Energy bounds for the spin-½ transverse-field Ising chain with correlated random bonds

An infinite chain has spins Sₙ of length ½ (ħ = 1). A bond of type A adds −SˣₙSˣₙ₊₁ to H, and one of type B adds −0.5 SˣₙSˣₙ₊₁. Each site adds −0.75 Sᶻₙ. The letters form a Markov chain: A follows A with probability 1/2, and follows B with probability 3/4. Bound the ground-state energy per site, e.

Bounds are rounded outwards (lower ones down, upper ones up). Gaps come from the printed bounds.

A and B have frequencies 3/5 and 2/5. Share each term equally among the windows of three spins that hold it. H is the sum of the windows' operators, so e is at least the mean of their lowest levels.

bonds | frequency | operator | lowest level
AA | 3/10 | −0.5 Sˣ₁Sˣ₂ − 0.5 Sˣ₂Sˣ₃ − 0.25 Sᶻ₁ − 0.25 Sᶻ₂ − 0.25 Sᶻ₃ | −0.4367
AB | 3/10 | −0.5 Sˣ₁Sˣ₂ − 0.25 Sˣ₂Sˣ₃ − 0.25 Sᶻ₁ − 0.25 Sᶻ₂ − 0.25 Sᶻ₃ | −0.4130
BA | 3/10 | −0.25 Sˣ₁Sˣ₂ − 0.5 Sˣ₂Sˣ₃ − 0.25 Sᶻ₁ − 0.25 Sᶻ₂ − 0.25 Sᶻ₃ | −0.4130
BB | 1/10 | −0.25 Sˣ₁Sˣ₂ − 0.25 Sˣ₂Sˣ₃ − 0.25 Sᶻ₁ − 0.25 Sᶻ₂ − 0.25 Sᶻ₃ | −0.3906

So e ≥ −0.4179.

From above, cut the chain into blocks in symmetrized ground states, so that cut bonds average to zero. For example, open blocks have ground energies −0.791 for A, −0.760 for B, −1.626 for AAA, −1.594 for AAB, −1.593 for ABA, −1.562 for ABB, −1.562 for BAB and −1.531 for BBB. Cuts chosen from left to right, each after seeing the bonds of the longest allowed block and the next bond, give e ≤ −0.391 for blocks of up to 2 spins, −0.3997 for 4, −0.4019 for 6, −0.4027 for 8 and −0.4032 for 10.

In the optimized lower bounds below, each window may pass to the next any operator on their common spins, which can beat the shares printed above. A gap is the distance to −0.4032, as a fraction of |e| ≈ 0.4032.

spins | words | equal shares | gap | optimized | gap | time
3 | 4 | −0.4179 | 3.6% | −0.4105 | 1.8% | 0.1 s
4 | 8 | −0.414 | 2.7% | −0.4065 | 0.82% | 0.2 s
5 | 16 | −0.4116 | 2.1% | −0.4053 | 0.52% | 0.9 s
6 | 32 | −0.4102 | 1.7% | −0.4048 | 0.40% | 17 s

Hence −0.4048 ≤ e ≤ −0.4032. The lower bound comes from the optimized windows of six spins in this table, by a separate certificate that is not printed. As an uncertified estimate, a matrix-product state on a typical sample of 1500 bonds has −0.4046 per site.